24 strictly correlated electrons in a Gaussian dot with a Gaussian core

In the continuous plane, 24 electrons have a density ρ that is the sum of a part ∝ exp(−r²), holding 0.5, and a part ∝ exp(−r²/4), holding 23.5. Pairs at distance d repel with w = 1/√(d² + 0.25). V is the least mean repulsion of any plan, a joint distribution of the 24 positions with density ρ.

Bounds on V are rounded outwards (lower ones down, upper ones up), and percentages come from the printed numbers.

A first bound uses only ∫r²ρ = 0.5·1 + 23.5·4 = 94.5. As Σ_{i<j} d² = 24Σ|r_i|² − |Σr_i|², the mean d² of the 276 pairs is at most (2/23)·94.5 ≈ 8.22, and since w is falling and convex in d², V is at least 276 times w at that d²: V ≥ 94.

Upper bounds. The mean number N(r) within r is 1, 2, … at r = 0.401, 0.574, 0.712, 0.834, 0.945, 1.05, 1.15, 1.25, 1.35, 1.45, 1.54, 1.64, 1.75, 1.85, 1.96, 2.08, 2.20, 2.34, 2.49, 2.66, 2.87, 3.14, 3.55. Cut ρ into 2400 thin annuli of equal weight, deal them into 100 equally likely configurations, optimize each one's angles and rotate it at random. Placing electrons at N(r) = t, 1 + t, 2 + t, … for 0 < t < 1 gives V ≤ 131.095, the zigzag t, 2 − t, 2 + t, 4 − t, 4 + t, … gives 131.068, and annealing the deal gives 130.997 (17 s).

Lower bounds. Suppose w ≥ g = u(r) + u(r′) + Σ_{l≤L} K_l(r, r′) cos lθ at all radii and mutual angles θ, where each kernel K_l is positive semidefinite. Summed over all pairs and self-pairs, its term is a sum of squared multipole moments, which average at least those of ρ (zero for l > 0). So V ≥ 23∫ρu + ½∬ρρK₀ − ½Σ∫ρK_l(r, r). A semidefinite program finds g in 22 radial splines, and interval arithmetic checks it everywhere, lowering it slightly where needed. Gaps to the best plan are relative to its repulsion:
L | unknowns | V ≥ | gap | time | g at r = r′ = 1.6
0 | 253 | 90.071 | 31% | 5 s | 0.309
1 | 506 | 114.820 | 12% | 10 s | 0.431 + 0.182 cos θ
2 | 759 | 123.994 | 5.3% | 11 s | 0.498 + 0.277 cos θ + 0.088 cos 2θ
3 | 1012 | 127.887 | 2.4% | 16 s | 0.540 + 0.341 cos θ + 0.140 cos 2θ + 0.049 cos 3θ
4 | 1265 | 129.638 | 1.0% | 20 s | 0.566 + 0.378 cos θ + 0.170 cos 2θ + 0.074 cos 3θ + 0.025 cos 4θ
6 | 1771 | 130.762 | 0.18% | 34 s | 0.595 + 0.425 cos θ + 0.209 cos 2θ + 0.106 cos 3θ + 0.051 cos 4θ + 0.022 cos 5θ + 0.007 cos 6θ
8 | 2277 | 130.934 | 0.048% | 45 s | 0.605 + 0.443 cos θ + 0.224 cos 2θ + 0.119 cos 3θ + 0.063 cos 4θ + 0.031 cos 5θ + 0.014 cos 6θ + 0.005 cos 7θ + 0.001 cos 8θ
12 | 3289 | 130.939 | 0.044% | 85 s | 0.606 + 0.445 cos θ + 0.226 cos 2θ + 0.121 cos 3θ + 0.064 cos 4θ + 0.032 cos 5θ + 0.015 cos 6θ + 0.006 cos 7θ + 0.002 cos 8θ
Terms of g under 0.0005 in size are left out.

So 130.939 ≤ V ≤ 130.997. What follows is uncertified.

The bound's derivative approximates the Kantorovich potential v = δV/δρ; a trap −v would balance the repulsion. The last three columns are averages over the best plan, for an electron at r and for the count within r:
r | N(r) | ρ | v − v(4.4) | outward force | distance to nearest neighbour | count's variance
0.18 | 0.21 | 2.0 | 10.1 | 0.64 | 0.71 | 0.2
0.31 | 0.60 | 2.0 | 10.0 | 1.0 | 0.74 | 0.2
0.73 | 3.14 | 1.7 | 9.32 | 2.2 | 0.74 | 0.3
1 | 5.51 | 1.5 | 8.63 | 2.8 | 0.81 | 1.0
1.3 | 8.51 | 1.3 | 7.72 | 3.2 | 0.81 | 0.7
1.5 | 10.56 | 1.1 | 7.06 | 3.4 | 0.86 | 0.5
1.8 | 13.53 | 0.84 | 6.03 | 3.5 | 0.98 | 0.3
2.1 | 16.19 | 0.62 | 5.00 | 3.3 | 1.0 | 0.6
2.4 | 18.43 | 0.44 | 4.04 | 3.1 | 1.2 | 0.3
2.8 | 20.69 | 0.26 | 2.90 | 2.6 | 1.4 | 0.8
3.8 | 23.36 | 0.051 | 0.837 | 1.6 | 2.0 | 0.4
4.4 | 23.81 | 0.015 | 0 | 1.2 | 2.5 | 0.2

How closely the rounded series for g follow w at r = r′ = 1.6 (rounded and not yet lowered, they can slightly exceed it):
θ | w | L = 1 | L = 2 | L = 4 | L = 12
15° | 1.535 | 0.607 | 0.842 | 1.143 | 1.355
30° | 1.034 | 0.589 | 0.782 | 0.966 | 1.023
45° | 0.756 | 0.560 | 0.694 | 0.756 | 0.755
60° | 0.597 | 0.522 | 0.593 | 0.584 | 0.596
75° | 0.497 | 0.478 | 0.493 | 0.477 | 0.496
90° | 0.432 | 0.431 | 0.410 | 0.421 | 0.431
105° | 0.386 | 0.384 | 0.350 | 0.386 | 0.387
120° | 0.355 | 0.340 | 0.316 | 0.354 | 0.355
150° | 0.319 | 0.273 | 0.302 | 0.311 | 0.319
180° | 0.309 | 0.249 | 0.309 | 0.309 | 0.309

Each program's dual is a relaxed pair distribution. In any plan 24 + 2⟨Σ_{i<j} cos lθ⟩ is a mean square, but these distributions need to keep it nonnegative only for l ≤ L:
l | L = 1 | L = 2 | L = 4 | L = 12 | plan
1 | 0.1 | 0.1 | 0.2 | 0.2 | 0.2
2 | −519 | 0.8 | 0.5 | 1.3 | 1.3
3 | 93 | −504 | 3 | 0.6 | 1.2
4 | 547 | 107 | 2.4 | 6 | 7
5 | −86 | 67 | −418 | 6 | 2.6
6 | −468 | 506 | 135 | 3 | 4